C–D stretches of N-methylthioformamide, deuterated, with 3 quanta

In N-methylthioformamide (SMILES CNC=S), with the dihedral S–C–N–C near 180°, take 3 C–D bonds that share their C atom (with D in place of H), namely those of the CD₃ group, and no other motion. With Δrᵢ a bond's extension and Morse parameters a = (1.92, 1.96, 1.96) Å⁻¹, let xᵢ = aᵢΔrᵢ ∈ ℝ, pᵢ = −i∂/∂xᵢ and yᵢ = 1 − exp(−xᵢ). Masses, angles and B3LYP/def2-SVP force constants, rounded, give in cm⁻¹

H = 36p₁² + 37.6(p₂² + p₃²) − 3.29(p₁p₂ + p₁p₃) − 3.37p₂p₃ + 36800y₁² + 33900(y₂² + y₃²) + 280(y₁y₂ + y₁y₃) + 640y₂y₃.

With eigenvalues E₀ ≤ E₁ ≤ … counted by multiplicity, enclose the cluster E₁₀ to E₁₉, in which the bonds share 3 quanta. All claims are about this model, not about experiment.

Bounds, including derived ones and the highest Ritz value, are rounded outwards (lower ones down, upper ones up), and the fraction paid for each cross term is rounded up. Percentages come from the printed numbers.

Uncoupled, the Morse levels are 2301.999(v + ½) − 36(v + ½)² for bond 1 and 2257.999(v + ½) − 37.6(v + ½)² for bonds 2, 3. In products of those states the cluster's diagonal energies are 9856.4 for |300⟩; 9954.0 for |210⟩, |201⟩; 9903.8 for |120⟩, |102⟩; 9979.7 for |111⟩; 9705.8 for |030⟩, |003⟩; 9857.6 for |021⟩, |012⟩. Moving one quantum gives elements such as ⟨300|H|210⟩ = −72.8, ⟨210|H|201⟩ = −37.9, ⟨210|H|120⟩ = −84.0, ⟨210|H|111⟩ = −61.0 and ⟨120|H|111⟩ = −52.3; for harmonic bonds 1 and 2 with a single quantum it would be −1.645·30.98 + 140/30.98 = −46.4, where 30.98 is the geometric mean of √(36800/36) and √(33900/37.6). The eigenvalues of this block are the usual local-mode estimate, and are not bounds.

To count levels, pay for each cross term out of its two squares (2|ab| ≤ a² + b²). That leaves 0.91 of the pᵢ² terms and (0.992, 0.986, 0.986) of the yᵢ² terms, so H is at least a sum of Morse oscillators with levels 2187.166(v + ½) − 32.76(v + ½)² for bond 1 and 2138.863(v + ½) − 34.216(v + ½)² for bonds 2, 3. It gives E₁₀ ≥ 9213.1, which is 395 too low. But it has just 20 states with at most 3 quanta, and the lowest of the others, |004⟩, proves E₂₀ ≥ 11078.2.

That is 1004 above the highest Ritz value in those 20 products, 10074.49, so Temple's inequality, with that Ritz vector's variance, gives E₁₉ ≥ 10054.58. For the other levels it would divide by spacings inside the cluster. Lehmann's method needs only the outer gap: if (H − λ)(H − 11078.2) is negative on a j-dimensional space, then E_(20−j) > λ. The table gives the distance between Lehmann's and Ritz's bounds before rounding (but with their floating-point margins), for three levels and for the widest in the cluster, which is also given relative to the cluster's spread of 462.

quanta in the basis | functions | E₀ | E₁₀ | E₁₉ | widest | widest/spread | time
≤ 3 | 20 | 0.0061 | 36 | 20 | 36 | 7.8% | 50 ms
≤ 5 | 56 | 7.1×10⁻⁵ | 5.2 | 2.3 | 5.2 | 1.1% | 80 ms
≤ 7 | 120 | 1.6×10⁻⁶ | 0.055 | 0.040 | 0.060 | 0.013% | 200 ms
≤ 9 | 220 | 8.7×10⁻⁷ | 0.0015 | 0.00081 | 0.0015 | 0.00032% | 800 ms

The best enclosures are 3379.33906 ≤ E₀ ≤ 3379.33907 and the following. The last column is the Ritz state's weight on products with all quanta in one bond, uncertified.

level | enclosure | block's eigenvalue | which is | weight
E₁₀ | [9607.9986, 9608.0002] | 9617.99 | too high | 0.47
E₁₁ | [9652.5524, 9652.5537] | 9660.61 | too high | 0.80
E₁₂ | [9735.9643, 9735.9658] | 9744.61 | too high | 0.55
E₁₃ | [9794.0208, 9794.0222] | 9801.29 | too high | 0.38
E₁₄ | [9867.3536, 9867.3549] | 9874.24 | too high | 0.15
E₁₅ | [9882.73972, 9882.74073] | 9889.19 | too high | 0.41
E₁₆ | [9942.65050, 9942.65149] | 9947.32 | too high | 0.04
E₁₇ | [10014.5816, 10014.5827] | 10019.02 | too high | 0.11
E₁₈ | [10046.1355, 10046.1364] | 10050.31 | too high | 0.01
E₁₉ | [10069.7782, 10069.7791] | 10074.01 | too high | 0.08

The same calculation encloses the lower clusters. The lowest 3 levels of a cluster span [153.54, 153.55] with 1 quantum, [138.84, 138.85] with 2 and [127.96, 127.97] with 3. So for these C–D bonds the span provably shrinks from 1 to 3 quanta.

Gaps and ratios use the printed bounds unless stated. Intermediate decimals and uncertified values are each rounded from full precision.